Five impenetrable particles of unequal masses

Point particles of masses 2, 6, 2, 3 and 3 keep that order in a hard box of length 1. H = −Σ(1/mᵢ)∂ᵢ², and ψ vanishes at every contact, so this is a billiard in a 5-simplex. Bound its ground energy E, in units of π².

Bounds are rounded outwards (lower ones down, upper ones up). Percentages come from the printed bounds.

Equal masses m are free fermions with E = 55/m, and adding mass lowers E, so 55/6 ≤ E ≤ 55/2.

Let s₀, …, s₅ be the gaps. Their product φ is positive, and its local energy Hφ/φ, whose minimum is a lower bound (Barta), is 1/(s₀s₁) + 1/(3s₁s₂) + 1/(s₂s₃) + 2/(3s₃s₄) + 2/(3s₄s₅). Apply AM–GM with the weights (8, 2, 7, 4, 7)/28. The resulting monomial is least at s = (8, 10, 9, 11, 11, 7)/56, so π²E ≥ 8×28³/(7⁷·8⁸·9⁹·10¹⁰·11²²·12⁶·14⁷·16⁸·21⁷)^(1/28), or E ≥ 12.77.

Dropping the kinetic energy of every (k + 1)-th particle turns it into a wall that may stand anywhere. A block between walls costs e/length², and by Hölder the blocks together cost at least (Σ∛e)³. Unequal blocks are triangles and tetrahedra, certified by finite elements. Their e and all cube roots are rounded down.

k | frozen particles | blocks' masses and e | cost
1 | 1, 3, 5 | (6) 1/6; (3) 1/3 | (0.550 + 0.693)³ ≥ 1.920
1 | 2, 4 | (2) 1/2; (2) 1/2; (3) 1/3 | (0.793 + 0.793 + 0.693)³ ≥ 11.83
2 | 1, 4 | (6, 2) 1.555; (3) 1/3 | (1.158 + 0.693)³ ≥ 6.341
2 | 2, 5 | (2) 1/2; (2, 3) 2.062 | (0.793 + 1.272)³ ≥ 8.805
2 | 3 | (2, 6) 1.555; (3, 3) 5/3 | (1.158 + 1.185)³ ≥ 12.86
3 | 1, 5 | (6, 2, 3) 4.358 | (1.633)³ ≥ 4.354
3 | 2 | (2) 1/2; (2, 3, 3) 5.427 | (0.793 + 1.757)³ ≥ 16.58
3 | 3 | (2, 6) 1.555; (3, 3) 5/3 | (1.158 + 1.185)³ ≥ 12.86
3 | 4 | (2, 6, 2) 5.418; (3) 1/3 | (1.756 + 0.693)³ ≥ 14.68

Each particle moves in k of its k + 1 rows, so E ≥ 1.920 + 11.83 ≥ 13.75, E ≥ (6.341 + 8.805 + 12.86)/2 ≥ 14.00 and E ≥ (4.354 + 16.58 + 12.86 + 14.68)/3 ≥ 16.15. From above, try Πsᵃ, with a power a for each gap.

gap | adjacent Σ1/m | a | Σ(1/m)/(2a − 1) | mean s
s₀ | 1/2 | 5/4 | 1/3 | 3.5/23 = 0.152
s₁ | 1/2 + 1/6 = 2/3 | 3/2 | 1/3 | 4/23 = 0.174
s₂ | 1/6 + 1/2 = 2/3 | 3/2 | 1/3 | 4/23 = 0.174
s₃ | 1/2 + 1/3 = 5/6 | 3/2 | 5/12 | 4/23 = 0.174
s₄ | 1/3 + 1/3 = 2/3 | 3/2 | 1/3 | 4/23 = 0.174
s₅ | 1/3 | 5/4 | 2/9 | 3.5/23 = 0.152

With Σ(2a + 1) = 23 and the fourth column's sum, Dirichlet's integral gives π²E ≤ 22×21×(71/36)/4. A polynomial factor improves on it:

degree | terms | E ≤ | excess over 16.58 | time
0 | 1 | 23.09 | 39% | 4 ms
1 | 6 | 22.86 | 38% | 5 ms
2 | 21 | 21.13 | 27% | 5 ms
3 | 56 | 20.79 | 25% | 9 ms

So 16.58 ≤ E ≤ 20.79, where the lower bound is the cost of freezing particle 2, since each row is a bound by itself. The last trial state has the mean gaps (0.154, 0.172, 0.175, 0.187, 0.174, 0.138).